Is Seidl's plan optimal for four electrons with a softened Coulomb repulsion?

On a continuous line, the unit cells from x = 0 to 8 have constant densities ρ = A 0.2, B 0.25, C 0.3, D 0.4, E 0.5, F 0.6, G 0.8, H 0.95. Pairs at distance d repel with w = 1/√(d² + 1). V is the least mean repulsion of any plan, a joint distribution of the 4 positions with density ρ.

Bounds on V are rounded outwards (lower ones down, upper ones up), and percentages come from the printed numbers. Numbers after “at least” are rounded down, and those after “within” up, as is the constant κ.

With ∫xρ = 20.5 and ∫x²ρ ≈ 123.2333, the mean d² of a pair is at most (2/3)(123.2333 − 420.25/4) ≈ 12.114, which would need a fixed centre of mass. As w is falling and convex in d², V ≥ 1.656.

The running totals of ρ are 0.2, 0.45, 0.75, 1.15, 1.65, 2.25, 3.05, 4. Seidl's plan puts particles where they reach t, t + 1, t + 2 and t + 3, for t uniform in (0, 1), moving linearly through
t | positions | repulsion, at the unrounded positions
0 | 0, 3.63, 5.58, 6.94 | 1.923
0.05 | 0.25, 3.75, 5.67, 7 | 1.959
0.15 | 0.75, 4, 5.83, 7.11 | 2.046
0.2 | 1, 4.1, 5.92, 7.16 | 2.087
0.25 | 1.2, 4.2, 6, 7.21 | 2.122
0.45 | 2, 4.6, 6.25, 7.42 | 2.271
0.65 | 2.67, 5, 6.5, 7.63 | 2.416
0.75 | 3, 5.17, 6.63, 7.74 | 2.488
1 | 3.63, 5.58, 6.94, 8 | 2.628
Integrating over t gives V ≤ 2.29753. The plan would be optimal if w were convex in d, but w is concave below d ≈ 0.707. The tangent at d = 1.28 stays under w down to 0, and using it on that stretch makes w convex and gives V ≥ 2.29581. The two differ because neighbours come within 1.07.

A plan on cell centres becomes a continuous one, with the same distances, when all particles slide together across their cells. This one gives V ≤ 2.378:
probability | cells | d | repulsion, rounded
0.05 | ADFG | 3, 5, 6, 2, 3, 1 | 0.316 + 0.196 + 0.164 + 0.447 + 0.316 + 0.707 = 2.146
0.1 | ADFH | 3, 5, 7, 2, 4, 2 | 0.316 + 0.196 + 0.141 + 0.447 + 0.243 + 0.447 = 1.790
0.05 | AEFH | 4, 5, 7, 1, 3, 2 | 0.243 + 0.196 + 0.141 + 0.707 + 0.316 + 0.447 = 2.050
0.05 | BEFH | 3, 4, 6, 1, 3, 2 | 0.316 + 0.243 + 0.164 + 0.707 + 0.316 + 0.447 = 2.193
0.2 | BEGH | 3, 5, 6, 2, 3, 1 | 0.316 + 0.196 + 0.164 + 0.447 + 0.316 + 0.707 = 2.146
0.2 | CEGH | 2, 4, 5, 2, 3, 1 | 0.447 + 0.243 + 0.196 + 0.447 + 0.316 + 0.707 = 2.356
0.1 | CFGH | 3, 4, 5, 1, 2, 1 | 0.316 + 0.243 + 0.196 + 0.707 + 0.447 + 0.707 = 2.616
0.25 | DFGH | 2, 3, 4, 1, 2, 1 | 0.447 + 0.316 + 0.243 + 0.707 + 0.447 + 0.707 = 2.867

For a lower bound, take any plan and round each coordinate up or down at random, independently and without bias, to a mesh of spacing h. That adds a variance of h²/6 on average, so if w″ ≤ κ the repulsion rises by at most κh²/6 for each pair, or κh² in all. Here w″ peaks at d² = 1.5, and κ = 0.203 suffices. Whatever the plan, each cell's weight goes equally to its ends, giving node occupations m. So for any potential u on the nodes, the rounded plan costs at least the mesh bound, Σmu + min(repulsion − Σu), minimized over all their configurations. For h = 1, with an optimal u rounded:
x = 0, 1, 2, 3, 4, 5, 6, 7, 8: m = 0.1, 0.225, 0.275, 0.35, 0.45, 0.55, 0.7, 0.875, 0.475; u = 0, 0.128, 0.338, 0.574, 0.954, 1.214, 1.345, 1.271, 0.849
Rounded down, Σmu is 3.8765 and the minimum is −1.5523, with particles at 2, 5, 6 and 8.

Finer meshes, with upper bounds from sliding plans across cells of side h (the best of which stands for V in gap/V), give
h | nodes | mesh bound | κh², rounded up | V ≥ | V ≤ | gap/V | time
1 | 9 | 2.324 | 0.203 | 2.121 | 2.378 | 11% | <0.01 s
1/2 | 17 | 2.306 | 0.051 | 2.255 | 2.319 | 2.8% | 0.01 s
1/4 | 33 | 2.2989 | 0.0127 | 2.2862 | 2.3039 | 0.77% | 0.04 s
1/8 | 65 | 2.2975 | 0.0032 | 2.2943 | 2.2992 | 0.21% | 0.5 s
1/16 | 129 | 2.29766 | 0.00080 | 2.29686 | 2.29778 | 0.040% | 6 s

The best of these bounds are 2.29686 ≤ V ≤ 2.29753, so Seidl's plan is within 0.030%, but not proved optimal. Changing the range in w = 1/√(d² + s), and taking the better of the mesh h = 1/8 and the bounds from Seidl's plan:
s | V ≥ | V ≤ | Seidl's plan | which is
0.25 | 2.5464 | 2.5465 | 2.5465 | optimal, as the tangent at d = 0.64 leaves w unchanged at all its distances
2.25 | 2.0359 | 2.0372 | 2.0372 | within 0.064%, but not proved optimal
9 | 1.44981 | 1.45020 | 1.45555 | too high by at least 0.36%